Driven two-photon Jaynes–Cummings model: third level of a sector

A doublet (σz = ±1, σ₊ = σ₋† = |↑⟩⟨↓|) couples to an untruncated oscillator a. In units of a's quantum,
H = a†a + 1.5σz + 0.25(a²σ₊ + a†²σ₋) + 0.25(σ₊ + σ₋).
Enclose the third-lowest eigenvalue E among the states that H connects to |0,↓⟩ (no quanta).

Bounds are rounded outwards (lower ones down, upper ones up). Gaps and percentage errors come from the printed numbers.

a²σ₊ annihilates |0,↓⟩, and σ₊ and a†²σ₋ alternately generate |0,↓⟩, |0,↑⟩, |2,↓⟩, |2,↑⟩, |4,↓⟩, …. In this chain d(n) = ⟨n|H|n⟩ and β(n) = ⟨n−1|H|n⟩², counting sites from 0.
|2j,↓⟩: d(2j) = 2j − 1.5, β(2j) = 0.0625(2j)(2j−1).
|2j,↑⟩: d(2j+1) = 2j + 1.5, β(2j+1) = 0.0625.
Thus d = −1.5, 1.5, 0.5, 3.5, 2.5, 5.5, 4.5, 7.5, … and β = 0, 0.0625, 0.125, 0.0625, 0.75, 0.0625, 1.875, 0.0625, ….

For any weight q > 0, a link can lower the energy by at most qψ(n)² + (β/q)ψ(n−1)², by a completed square. So H ≥ diag R, with R(n) = d(n) − q(n) − β(n+1)/q(n+1) and q(0) = 0. For the tail, q(2j) = 0.125(2j) and q(2j+1) = 0.25 give
R(2j) = 2j − 1.5 − 0.125(2j) − 0.25 = 1.75j − 1.75,
R(2j+1) = 2j + 1.5 − 0.25 − 0.5(2j+1) = j + 0.75.
Beyond site 5, R(n) ≥ R(6) = 3.5 ≥ x = 1.624, so there the pivots of H − x, eliminated inwards by p(n) = d(n) − x − β(n+1)/p(n+1), are at least q(n). From q(6) = 0.75, rounding down:
p(5): 3.876 − 1.875/0.75 → 1.376
p(4): 0.876 − 0.0625/1.376 → 0.83
p(3): 1.876 − 0.75/0.83 → 0.972
p(2): −1.124 − 0.0625/0.972 → −1.189
p(1): −0.124 + 0.125/1.189 → −0.019
p(0): −3.124 + 0.0625/0.019 → 0.165
With two negative pivots, Sylvester's law of inertia allows at most two levels below x, so E ≥ 1.624.

Cutting the chain after site 5 can only raise each level (Ritz). At x = 1.626, rounding up:
p(5): 3.874 → 3.874
p(4): 0.874 − 0.0625/3.874 → 0.858
p(3): 1.874 − 0.75/0.858 → 1
p(2): −1.126 − 0.0625/1 → −1.188
p(1): −0.126 + 0.125/1.188 → −0.02
p(0): −3.126 + 0.0625/0.02 → −0.001
Three are negative, so E < 1.626.

Likewise, with more digits and enough sites to converge, for levels 1 to 4:
level | uncoupled | lower | upper
1 | −1.5 | −1.5212 | −1.5211
2 | 0.5 | 0.3700 | 0.3701
3 | 1.5 | 1.6252 | 1.6253
4 | 2.5 | 1.9951 | 1.9952
Levels 3 and 4 stay at least 0.369 apart.

Levels 2 to 4 have the mean spacing D ≈ 0.813. Each row is a separate certificate, whose pivots keep more digits than the worked ones.
last site kept | lower (pivots) | upper (chain cut there) | gap/D | time
2 | 1.611 | 1.631 | 0.025 | 2 ms
3 | 1.617 | 1.628 | 0.014 | 2 ms
4 | 1.6229 | 1.6254 | 0.0031 | 2 ms
5 | 1.62508 | 1.62525 | 2.1e-4 | 2 ms
7 | 1.62522980 | 1.62522992 | 1.5e-7 | 3 ms
8 | 1.6252299079 | 1.6252299087 | 9.8e-10 | 3 ms

The uncertified eigenvector's largest weights are 90.4% on |0,↑⟩ and 8.0% on |2,↓⟩, with ⟨a†a⟩ ≈ 0.191 and ⟨σz⟩ ≈ 0.818. Second-order perturbation theory about site 1 gives 1.5 + 0.0625/3 + 0.125/1 ≈ 1.6458, which is too high by 2.5% of D.